Casimir inequalities for the spin-(½, 3/2) Heisenberg comb

Each cell n ∈ ℤ has spins aₙ and bₙ of lengths ½ and 3/2 (ħ = 1), and

H = Σₙ [4 aₙ·aₙ₊₁ + 3 aₙ·bₙ].

Bound the ground-state energy per cell, e, in exact rationals by adding angular momenta.

Bounds and percentage ranges are rounded outwards (lower ends down, upper ends up). The gap and percentages come from the printed bounds.

Averaged over n, let x = ⟨aₙ·aₙ₊₁⟩ and y = ⟨aₙ·bₙ⟩, so that e = 4x + 3y. A block here is two groups of spins, with one coupling inside each and one between them. The pairs in a group of total length A add up to [A(A + 1) − Σs(s + 1)]/2, and groups of lengths A ≥ B have a scalar product in [−B(A + 1), AB]. A block's lowest level is a linear inequality on the means, and a linear program combines these.

Single bonds give x ≥ −3/4 and y ≥ −5/4, so e ≥ −3 − 15/4 = −27/4 = −6.75.

Blocks of three spins:
- a₂·(a₁ + a₃) ≥ −½×(1 + 1), so x ≥ −1/2 (the last optimum had −3/4).
- a₁·(b₁ + a₂) ≥ −½×(2 + 1), so x + y ≥ −3/2 (was −2).
Then e = x + 3(x + y) ≥ −1/2 − 9/2 = −5. An optimal point is x = −1/2, y = −1.

Blocks of four spins:
- a₂·(a₁ + b₂ + a₃) ≥ −½×(5/2 + 1), so 2x + y ≥ −7/4 (was −2).
Then e = 2(x + y) + (2x + y) ≥ −3 − 7/4 = −19/4 = −4.75. An optimal point is x = −1/4, y = −5/4. Such blocks of five or six gain nothing in x and y alone.

All two-group blocks of up to six among seven consecutive spins (ordered a₁, b₁, a₂, …), with 10 unknowns, stay at −19/4.

From above, take products of blocks in which two groups at full length are coupled to their least total spin. The projection theorem gives the moments, and a bond between blocks has their product. Periods of 1, 2, 3 and 4 cells were searched.
- Single spins, repeated every two cells: point a₁, b₂ up and b₁, a₂ down. Then x = −1/4 and y = −3/4, so e ≤ −13/4 = −3.25.
- Pairs, repeated every two cells: couple b₁ with a₁ to total spin 1, pointing up, so that ⟨a₁·b₁⟩ = −5/4, ⟨bᶻ₁⟩ = 5/4 and ⟨aᶻ₁⟩ = −1/4; likewise b₂ with a₂, pointing down. Then x = −1/16 and y = −5/4, so e ≤ −4.
- Up to five spins, repeated every two cells: couple a₁ + b₂ (spin 2) with b₁ + a₂ (spin 2) to a singlet, so that, for example, ⟨a₁·a₂⟩ = −3/8, ⟨b₁·b₂⟩ = −27/8 and ⟨a₁·b₁⟩ = −9/8. Then x = (−3/8 + 0)/2 = −3/16 and y = −9/8, so e ≤ −33/8 = −4.125.

Numerically, locally translation-invariant density matrices on 8 spins certify e ≥ −4.494 (2 s for the best cluster tried), and a matrix-product state of bond dimension 32 certifies e ≤ −4.450 (1 s). The gap between the rational bounds −19/4 and −33/8 is 0.625, about 14% of |e| ≈ 4.450. By the numerical bounds, the rational lower bound's own error is 40 to 48% of that gap.

The matrix-product state has x = −0.2557 and y = −1.1427 (uncertified). Its excess over −19/4 is the sum of each inequality's slack times its multiplier:

inequality | slack | multiplier | product
x + y ≥ −3/2 | 0.1016 | 2 | 0.2032
2x + y ≥ −7/4 | 0.0959 | 1 | 0.0959

These products, from the rounded means, add up to 0.2991.

With coupling J on the y bonds, e = 4x + Jy. The inequalities above give:

J | optimal x, y | e ≥
0 to 2 | −1/2, −3/4 | −2 − (3/4)J
2 to 16 | −1/4, −5/4 | −1 − (5/4)J